Casimir bounds for spins 3/2 on a ring of 7 with one edge capped

All 8 sites have spin s = 3/2. H = Σ J Sᵢ·Sⱼ over 9 bonds:
J = 3 on 3–4, 4–5, 5–6, 6–7
J = 2 on 1–8, 2–8
J = 1 on 1–2, 1–7, 2–3
Bound E₀, the lowest of its 65,536 energies, by splitting H into solvable pieces.

Bounds are rounded outwards (lower ones down, upper ones up). Gaps, the slack and its shares come from the printed numbers.

If H is a sum of pieces, E₀ is at least the sum of their lowest eigenvalues. S(A) sums the spins on the sites A, so S(A)² = Σ s(s+1) + 2Σ Sᵢ·Sⱼ. Two such spins of sizes a and b, coupled to c (written a ⊗ b → c), have S(A)·S(B) = [c(c+1) − a(a+1) − b(b+1)]/2. Images are under (1 2)(3 7)(4 6).

Minimizing each bond, E₀ ≥ −3×(3/2)×(3/2 + 1) − 2×2×(3/2)×(3/2 + 1) − 4×3×(3/2)×(3/2 + 1) = −71.25. That would need S₁·S(2,7,8) = −3×3.75 = −11.25, below its minimum −8.25.

A star is a site with some of its neighbours. A linear program shares the couplings among stars:
  0.5 S₁·S(2,7,8) ≥ −0.5×(3/2)×(9/2 + 1) = −4.125; likewise S₂·S(1,3,8)
  0.5 S₁·S(7,8) ≥ −0.5×(3/2)×(3 + 1) = −3; likewise S₂·S(3,8)
  3 S₄·S(3,5) ≥ −3×(3/2)×(3 + 1) = −18; likewise S₆·S(5,7)
  S₈·S(1,2) ≥ −(3/2)×(3 + 1) = −6
Pairs in several pieces get their full J: 2×0.5 = 1 on 1–2, 1–7; 1 + 2×0.5 = 2 on 1–8 (and pairs equivalent by symmetry). So E₀ ≥ −2×4.125 − 2×3 − 2×18 − 6 = −56.25. No weights do better: ⟨Sᵢ·Sⱼ⟩ = −2.25 on 1–2; −3 on 1–7, 1–8, 2–3, 2–8, 3–4, 4–5, 5–6, 6–7 obeys all such inequalities at this energy. But it makes S(1,2,8)² = 11.25 + 2×(−2.25 − 2×3) = −5.25, below its minimum 0.75.

Adding triangles:
  S₁·S(7,8) ≥ −(3/2)×(3 + 1) = −6; likewise S₂·S(3,8)
  0.5 S(1,2,8)² ≥ 0.5×(1/2)×(3/2) = 0.375
  3 S₄·S(3,5) ≥ −3×(3/2)×(3 + 1) = −18; likewise S₆·S(5,7)
Pairs in several pieces get their full J: 2×1 = 2 on 1–8 (and pairs equivalent by symmetry). Subtract the squares' s(s+1) terms, 1.5×3.75 = 5.625. So E₀ ≥ −2×6 + 0.375 − 2×18 − 5.625 = −53.25.

S(A)², S(B)² and S(A)·S(B) commute, so mixed pieces are solvable too, bonded or not:
  S₃·S(2,4) ≥ −(3/2)×(3 + 1) = −6; likewise S₇·S(1,6)
  2 S₄·S(3,5) ≥ −2×(3/2)×(3 + 1) = −12; likewise S₆·S(5,7)
  S₅·S(4,6) ≥ −(3/2)×(3 + 1) = −6
  2 S₈·S(1,2) + 0.5 S(1,2)² is least at 3/2 ⊗ 3 → 3/2: 2×(−6) + 0.5×12 = −6
Pairs in several pieces get their full J: 2 + 1 = 3 on 3–4, 4–5 (and pairs equivalent by symmetry). Subtract the squares' s(s+1) terms, 1×3.75 = 3.75. So E₀ ≥ −2×6 − 2×12 − 6 − 6 − 3.75 = −51.75.

Any state's mean energy bounds E₀ from above. A collinear state with 3, 5, 7, 8 down frustrates 1–2 and gives −4×6.75 − 2×4.5 − 2×2.25 + 2.25 = −38.25. In a coupled state Sᵢ acts as gᵢS(A) (projection theorem), with g = 1 at first. Joining A to B adds the energy K times the product S(A)·S(B), where K = Σ J gᵢgⱼ over the bonds between them:
  Align S(1,2) to 3: g = 1/2, inner bonds 1×2.25 = 2.25.
  Align S(5,7) to 3: g = 1/2.
  S(1,2) with S₈, 3 ⊗ 3/2 → 3/2: product (3.75 − 12 − 3.75)/2 = −6, K = 2×2×(1/2) = 2, energy −12; g scales by (12 − 6)/3.75 = 8/5 and −3/5.
  S(1,2,8) with S₄, 3/2 ⊗ 3/2 → 3: product (12 − 3.75 − 3.75)/2 = 2.25, K = 0, energy 0; g scales by 1/2 and 1/2.
  S(1,2,4,8) with S₃, 3 ⊗ 3/2 → 3/2: product (3.75 − 12 − 3.75)/2 = −6, K = 1×(2/5) + 3×(1/2) = 1.9, energy −11.4; g scales by (12 − 6)/3.75 = 8/5 and −3/5.
  S(1,2,3,4,8) with S₆, 3/2 ⊗ 3/2 → 3: product (12 − 3.75 − 3.75)/2 = 2.25, K = 0, energy 0; g scales by 1/2 and 1/2.
  S(1,2,3,4,6,8) with S(5,7), 3 ⊗ 3 → 0: product (0 − 12 − 12)/2 = −12, K = 1×(8/25)×(1/2) + 3×(2/5)×(1/2) + 2×3×(1/2)×(1/2) = 2.26, energy −27.12.
So E₀ ≤ 2.25 − 12 − 11.4 − 27.12 = −48.27, with S = 0.

method | certified E₀ | relative gap to −49.878
9 bonds | ≥ −71.250 | 43%
+ 14 stars | ≥ −56.250 | 13%
+ 1 triangle | ≥ −53.250 | 6.8%
6 pieces as above | ≥ −51.750 | 3.8%
SDP, ⟨O†O⟩ ≥ 0 for O linear in the spins (16 moments, <0.1 s) | ≥ −63.751 | 28%
SDP, O quadratic (230 moments, 0.1 s) | ≥ −50.164 | 0.57%
collinear | ≤ −38.250 | 23%
coupled | ≤ −48.270 | 3.2%
matrix-product state (44 multiplets kept, S = 0, 0.6 s) | ≤ −49.878 | 0

Uncertified ⟨Sᵢ·Sⱼ⟩, averaged over images, in the matrix-product state (coupled state in brackets): 2.02 (2.25) on 1–2, −2.67 (−2.16) on 1–7, −2.93 (−3.00) on 1–8, −3.01 (−3.00) on 3–4, −2.80 (−2.70) on 4–5. The last split's slack, −49.878 + 51.75 = 1.872, divides among its pieces by how far their means in that state (from unrounded correlations) exceed their minima:
piece | mean | minimum | share with images
2 S₄·S(3,5) | −11.616 | −12 | 41%
S₃·S(2,4) | −5.68 | −6 | 34%
S₅·S(4,6) | −5.60 | −6 | 21%
2 S₈·S(1,2) + 0.5 S(1,2)² | −5.940 | −6 | 3%
Rounding makes the shares total 99%.